An off-centre donor in a flat parabolic wire

The confinement has ω_x = 4. In effective atomic units and without spin, H = ½p² + 8(x − 1)² − 1/r. Enclose E, the lowest level with odd parity under y → −y, in the 2D continuum.

Bounds, including intermediate ones, are rounded outwards (lower ones down, upper ones up). Gaps and percentages come from the printed numbers.

Expanded, H = H₀ − 1/r with H₀ = ½p² + 8x² − 16x + 8. Its normal modes have Ω = 4 along x, and motion along y is free. So its spectrum in the sector starts at E₀ = 2.

Dropping the harmonic terms leaves the Coulomb level n = 3/2, so E ≥ −2/9. Giving 0.205p² to the attraction puts its level n = 3/2 at −(2/9)/0.41. Then H₀ − 0.205p² starts at 2·√0.59 ≥ 1.5362. Together, E ≥ 0.9941. From above, the trial function r e^(−λr) with n, abs(m) = 3/2, 1 has ⟨H⟩ = 0.5λ² − (2/3)λ + 8 + 10/λ², and λ = 2.3 gives E ≤ 11.0021.

To prove E ≥ ε, show that H − ε has no negative eigenvalue. For a share t of the kinetic energy, write H − ε = [t(p² + λ²)/2 − 1/r] + W. The bracket is diagonal in the Sturmians, which are Coulomb functions with the common exponent λ and ⟨1/r⟩ = 1. Its entries are tλn − 1, with n = radial nodes + |m| + ½, so only the first few are negative. If W ≥ 0, then W ≥ WP(PWP)⁻¹PW for any projector P (Aronszajn), and with P on a few Sturmians that leaves a finite matrix. For one function φ, with w = ⟨s, Wφ⟩ on each Sturmian s, the determinant changes sign, so that one negative eigenvalue is lifted, if ⟨φ, Wφ⟩ + Σw²/(tλn − 1) < 0. Sturmians left out of a table have w = 0.

Take t = 0.28, λ = 2 and ε = 1.13. Then H₀ − 0.14p² starts at 2·√0.72 ≥ 1.6970. That is at least ε + tλ²/2 = 1.69, so W ≥ 0. For the single Sturmian φ with n, abs(m) = 3/2, 1,
  Wφ = [2.16/r + 4.87 + 8x² − 16x]φ.
The table has each operator's element between s and φ at λ = 1. By scaling, w is their sum with the weights 4.87/2 = 2.435, 8/2³ = 1 and −16/2² = −4, plus 2.16 for s = φ.
s (n, abs(m)) | overlap | x² | x | w | tλn − 1 | w²/(tλn − 1)
3/2, 1 | 3/2 | 15/8 | 0 | 7.688 | −0.16 | −369.4
5/2, 1 | −√3/2 | −15√3/8 | 0 | −5.356 | 0.4 | 71.72
5/2, 2 | 0 | 0 | 5√3/4 | −8.660 | 0.4 | 187.5
7/2, 1 | 0 | 15√6/16 | 0 | 2.296 | 0.96 | 5.491
7/2, 2 | 0 | 0 | −√15/4 | 3.873 | 0.96 | 15.63
7/2, 3 | 0 | 21√10/16 | 0 | 4.150 | 0.96 | 17.94
9/2, 1 | 0 | −3√10/16 | 0 | −0.5929 | 1.52 | 0.2313
9/2, 3 | 0 | −3√70/16 | 0 | −1.569 | 1.52 | 1.620
The last column and ⟨φ, Wφ⟩ = 7.688 add up to −62 < 0. That lifts the bracket's only negative entry, so E ≥ 1.13.

Now P takes all Sturmians with n ≤ N. The upper bound is Rayleigh–Ritz's in the same shells, with its own λ, and both are checked in interval arithmetic.
N | functions | λ | t | lower | upper | gap/binding | seconds, given λ
3/2 | 1 | 2 | 0.28 | 1.13 | 11.1 | 36 | 0.01
5/2 | 3 | 2.7 | 0.14 | 1.34 | 4.1 | 9.9 | 0.01
7/2 | 6 | 3 | 0.101 | 1.44 | 2.8 | 4.9 | 0.02
11/2 | 15 | 2 | 0.16 | 1.48 | 2.17 | 2.5 | 0.01
15/2 | 28 | 2.5 | 0.11 | 1.54 | 1.96 | 1.5 | 0.02
21/2 | 55 | 3 | 0.072 | 1.59 | 1.82 | 0.83 | 0.02
29/2 | 105 | 5 | 0.026 | 1.648 | 1.758 | 0.40 | 0.03
41/2 | 210 | 5 | 0.023 | 1.689 | 1.731 | 0.15 | 0.08
57/2 | 406 | 5 | 0.021 | 1.7132 | 1.7232 | 0.036 | 0.3
73/2 | 666 | 5 | 0.0207 | 1.7197 | 1.7221 | 0.0086 | 2
The binding energy obeys 0.2779 ≤ E₀ − E ≤ 0.2803, and relative gaps use its lower end. The earlier lower bounds fall short of the best upper one by 700% (free atom), 262% (shared kinetic energy) and 213% (one-function projection).

Keeping only the lowest angular momenta, at N = 41/2 and the same λ, with t searched afresh:
max abs(m) | its weight in ψ at N = 73/2 (uncertified) | lower | upper
1 | 0.3690 | 0.87 | 10.7
2 | 0.2592 | 1.18 | 3.7
3 | 0.0598 | 1.36 | 2.46
4 | 0.1385 | 1.44 | 2.36
5 | 0.0301 | 1.48 | 2.07

The best Ritz function's moments (uncertified), with the first trial's in brackets, are ⟨1/r⟩ ≈ 0.440 (1.53), ⟨x²⟩ ≈ 1.11 (0.236), ⟨y²⟩ ≈ 7.84 (0.709) and ⟨x⟩ ≈ 0.992 (0).

Other levels, bounded the same way:
sector | level | lower | upper | level − E ≥ | ≤
even in y | 1 | 1.20870 | 1.20872 | −0.51340 | −0.51098

Varying the offset, which leaves E₀ the same:
offset | binding at least | at most
0.1 | 0.4099 | 0.4115
0.6 | 0.3377 | 0.3419
1 | 0.2779 | 0.2803